The order of the low levels of two electrons on charges 3/2, 1, 1, 1 and 1 (centred square, R = 2 bohr)

Two electrons move in the continuum around fixed point charges: X(2), X(3), X(4) and X(5) go round a square, at a distance R from X(1) at its centre, where R = 2. In atomic units Ĥ = h₁ + h₂ + 1/r₁₂, with h = −∇²/2 − (3/2)/r_X(1) − 1/r_X(2) − 1/r_X(3) − 1/r_X(4) − 1/r_X(5). Energies omit the Coulomb energy among the centres, 4·(3/2)/2 + 4·1/2.828 + 2·1/4 ≈ 4.914. The point group is D4h, with X(1) at (0, 0, 0) and X(2) at (2.00, 0, 0) and the others placed by symmetry. Levels are numbered 1¹A₁g, 2¹A₁g, … in each sector. How much of their order can be proved?

Bounds are rounded outwards (lower ones down, upper ones up). Gaps come from the printed numbers.

The states of h below −0.7 are counted by the eigenvalues above 1 of its Birman–Schwinger kernel. Expanding that in 1425 Sturmians, with a bound on the rest, shows that eigenvalue number 29 is at most 0.981, so there are only 28: 5×a₁g + 5×eu + 2×b₁g + 3×a₂u + 2×b₂g + 2×eg + b₂u + b₁u. Gaussian orbitals |i⟩ approximate those, and eu + a₁g + b₂g + eg more allow for correlation. Bounds on their residuals prove h ≥ Σ eᵢ|i⟩⟨i| − 0.7(1 − P), where P projects on all 34. These are the main ones used below, with their radius about the centre of charge, their mean inverse distance from each kind of centre (which shows where they sit) and their e:

orbital | √⟨r²⟩ | ⟨1/r_X(1)⟩ | ⟨1/r_X(2)⟩ | e
1a₁g | 1.13 | 1.50 | 0.51 | −3.1331
1eu | 2.03 | 0.59 | 0.56 | −2.2014
2a₁g | 2.29 | 0.80 | 0.52 | −1.9196
1b₁g | 2.36 | 0.48 | 0.59 | −1.8278
1a₂u | 2.1 | 0.62 | 0.41 | −1.7732
1b₂g | 2.7 | 0.43 | 0.40 | −1.3971
1eg | 2.9 | 0.41 | 0.36 | −1.2766
3a₁g | 2.9 | 0.43 | 0.35 | −1.2695
2eu | 3.4 | 0.44 | 0.36 | −1.1670

Without repulsion a configuration has its bare energy, the sum of its e. A state with an electron outside P is only known to lie above −3.1331 − 0.7 = −3.8331, a ceiling on every bound from these orbitals. Bazley's projection restores part of the repulsion: by Cauchy–Schwarz, 1/r₁₂ is at least the operator that is (Q r₁₂ Q)⁻¹ on a set Q of configurations and 0 elsewhere, so that replacement lowers every level. Here Q holds all 1156 products, and the true Ĥ in the same space gives upper bounds (40 s). Each gap is relative to the level's distance below the one-electron ion at −3.132.

level | leading configuration (uncertified) | its bare energy | lower | upper | gap
1¹A₁g | (1a₁g)² 92% | −3.1331 − 3.1331 = −6.2662 | −5.494 | −5.440 | 2.3%
1³Eu | 1a₁g 1eu 98% | −3.1331 − 2.2014 = −5.3345 | −4.880 | −4.868 | 0.69%
1¹Eu | 1a₁g 1eu 95% | −3.1331 − 2.2014 = −5.3345 | −4.782 | −4.751 | 1.9%
1³A₁g | 1a₁g 2a₁g 98% | −3.1331 − 1.9196 = −5.0527 | −4.620 | −4.599 | 1.4%
1³B₁g | 1a₁g 1b₁g 98% | −3.1331 − 1.8278 = −4.9609 | −4.540 | −4.518 | 1.6%
1¹B₁g | 1a₁g 1b₁g 94% | −3.1331 − 1.8278 = −4.9609 | −4.535 | −4.509 | 1.9%
2¹A₁g | 1a₁g 2a₁g 82% | −3.1331 − 1.9196 = −5.0527 | −4.492 | −4.412 | 6.3%
1³A₂u | 1a₁g 1a₂u 96% | −3.1331 − 1.7732 = −4.9063 | −4.449 | −4.428 | 1.6%
1¹A₂u | 1a₁g 1a₂u 90% | −3.1331 − 1.7732 = −4.9063 | −4.383 | −4.341 | 3.5%
1¹B₂g | 1a₁g 1b₂g 84% | −3.1331 − 1.3971 = −4.5302 | −4.159 | −4.149 | 0.98%
1³B₂g | 1a₁g 1b₂g 96% | −3.1331 − 1.3971 = −4.5302 | −4.150 | −4.138 | 1.2%
2³A₁g | 1a₁g 3a₁g 94% | −3.1331 − 1.2695 = −4.4026 | −4.049 | −4.030 | 2.1%
1³Eg | 1a₁g 1eg 95% | −3.1331 − 1.2766 = −4.4097 | −4.047 | −4.036 | 1.2%
3¹A₁g | 1a₁g 3a₁g 85% | −3.1331 − 1.2695 = −4.4026 | −4.047 | −4.031 | 1.8%
1¹Eg | 1a₁g 1eg 93% | −3.1331 − 1.2766 = −4.4097 | −4.045 | −4.033 | 1.3%
1³A₂g | (1eu)² 98% | −2.2014 − 2.2014 = −4.4028 | −4.012 | −4.004 | 0.92%
2³Eu | 1a₁g 2eu 83% | −3.1331 − 1.1670 = −4.3001 | −3.982 | −3.965 | 2.0%
2¹B₂g | (1eu)² 82% | −2.2014 − 2.2014 = −4.4028 | −3.979 | −3.964 | 1.8%
2¹Eu | 1a₁g 2eu 65% | −3.1331 − 1.1670 = −4.3001 | −3.963 | −3.933 | 3.7%
2¹B₁g | (1eu)² 79% | −2.2014 − 2.2014 = −4.4028 | −3.948 | −3.920 | 3.6%
4¹A₁g | (1eu)² 67% | −2.2014 − 2.2014 = −4.4028 | −3.936 | −3.909 | 3.5%

The same calculation puts every other level at −3.894 or above, so exactly 9·1 + 3·2 + 6·3 + 3·6 = 51 states lie lower, counting each level's spin and spatial degeneracy. The proved order is 1¹A₁g < 1³Eu < 1¹Eu < 1³A₁g < {1³B₁g, 1¹B₁g} < {2¹A₁g, 1³A₂u} < 1¹A₂u < {1¹B₂g, 1³B₂g} < {2³A₁g, 1³Eg, 3¹A₁g, 1¹Eg} < 1³A₂g < {2³Eu, 2¹B₂g} < {2¹Eu, 2¹B₁g, 4¹A₁g}, with overlapping enclosures in braces. Repulsion puts 2³Eu below 4¹A₁g, although 1a₁g 2eu starts 0.1027 above (1eu)².

Separate Temple–Lehmann bounds with correlated Gaussians narrow 1¹A₁g to [−5.4491270, −5.4491058], 1³Eu to [−4.869743, −4.869635], 1¹Eu to [−4.757888, −4.757702] and 2¹A₁g to [−4.43178, −4.43088].

Where one configuration makes up at least half of both a triplet and a singlet of the same symmetry, the best of these enclosures test Hund's rule. The means are those of the pure configuration in each spin:

configuration | levels | ⟨r₁₂⟩ | ⟨1/r₁₂⟩ | singlet − triplet | lower level
1a₁g 1eu | 1³Eu, 1¹Eu | 2.36, 1.97 | 0.487, 0.641 | [0.111747, 0.112041] | triplet
1a₁g 2a₁g | 1³A₁g, 2¹A₁g | 2.42, 2.29 | 0.467, 0.677 | [0.16722, 0.18912] | triplet
1a₁g 1b₁g | 1³B₁g, 1¹B₁g | 2.49, 2.44 | 0.453, 0.497 | [−0.017, 0.031] | undecided
1a₁g 1a₂u | 1³A₂u, 1¹A₂u | 2.32, 2.03 | 0.504, 0.633 | [0.045, 0.108] | triplet
1a₁g 1b₂g | 1³B₂g, 1¹B₂g | 2.78, 2.76 | 0.413, 0.439 | [−0.021, 0.001] | undecided
1a₁g 3a₁g | 2³A₁g, 3¹A₁g | 2.92, 2.90 | 0.394, 0.417 | [−0.017, 0.018] | undecided
1a₁g 1eg | 1³Eg, 1¹Eg | 2.90, 2.88 | 0.397, 0.416 | [−0.009, 0.014] | undecided
1a₁g 2eu | 2³Eu, 2¹Eu | 3.35, 3.29 | 0.374, 0.442 | [0.002, 0.049] | triplet